The saturation field of a spin-½ Heisenberg strip with four sites, two pentagons and two hexagons per cell

Each cell n ∈ ℤ has spins aₙ, bₙ, cₙ and dₙ of length ½ (ħ = 1), and

H = H₀ − h Sᶻ_total, with H₀ = Σₙ [aₙ·bₙ + aₙ·cₙ + bₙ·aₙ₊₁ − cₙ·dₙ + cₙ·cₙ₊₁ + dₙ·bₙ₊₁].

Bracket h_sat, the least h at which the polarized state is a ground state.

Bounds are rounded outwards (lower ones down, upper ones up), but values after ≈ are rounded to the nearest.

The polarized state has ⟨H₀⟩ = 5 × 1/4 − 1/4 = 1 per cell. A magnon (one spin lowered by a step) of momentum k costs an eigenvalue of h + T, where the Hermitian matrix T has

T_aa = −1.5, T_bb = −1.5, T_cc = −1 + cos k, T_dd = 0, T_ab = 0.5 (1 + e^(−ik)), T_ac = 0.5, T_ad = 0, T_bc = 0, T_bd = 0.5 e^(−ik), T_cd = −0.5.

With u = cos k, det(h + T) = h⁴ + uh³ − 4h³ − 3.5uh² + 4h² − 0.5u²h + 2uh + 0.25u² + 0.625u − 0.875. This is h(h − 1)(h² − 2h − 1.5) at k = 0 and h⁴ − 5h³ + 7.5h² − 2.5h − 1.25 at k = π. Over all k, the largest root in h occurs at k = 0. Below it a magnon lowers the energy, so h_sat ≥ h₁ = (2 + √10)/2 ≈ 2.581139.

For each spin let ν = ½ − Sᶻ and β = S⁺. Then, summing the quadratic form over sites, H = const + β†(h + T)β + V, with

V = Σₙ [ν(aₙ)ν(bₙ) + ν(aₙ)ν(cₙ) + ν(bₙ)ν(aₙ₊₁) − ν(cₙ)ν(dₙ) + ν(cₙ)ν(cₙ₊₁) + ν(dₙ)ν(bₙ₊₁)].

Magnons attract through ν(cₙ)ν(dₙ), so h₁ might not suffice.

From above, H is the sum of the translates of

K = a₂·b₂ + a₂·c₂ + b₁·a₂ − c₁·d₁ + c₁·c₂ + d₁·b₂ − h[aᶻ₂ + (1/2) (bᶻ₁ + bᶻ₂ + cᶻ₁ + cᶻ₂) + dᶻ₁],

whose polarized state lies below all its states with 1, 2, 3 and 4 magnons beyond h ≈ 3.073, 2.611, 2.096 and 1.243 respectively (no larger number needs more than the highest of these), so h_sat ≤ 3.073. Adding to K the best terms that cancel between translates gives 2.58114.

So 2.58113 ≤ h_sat ≤ 2.58114, which is within 0.00001 of h₁. The upper bound comes from K with the best terms added, by a separate certificate that is not printed.

With coupling g on aₙ·bₙ + aₙ·cₙ + bₙ·aₙ₊₁ + cₙ·cₙ₊₁ + dₙ·bₙ₊₁, the cluster a₁…d₂ confirms each h₁ as h_sat to 0.00001:

g | h₁ | reached at
0.25 | (−1 + √37)/8 ≈ 0.6353 | k = 0
0.5 | (1 + √17)/4 ≈ 1.2808 | k = 0
1.5 | (7 + √73)/4 ≈ 3.8860 | k = 0
2 | (5 + √29)/2 ≈ 5.1926 | k = 0
3 | (8 + √58)/2 ≈ 7.8079 | k = 0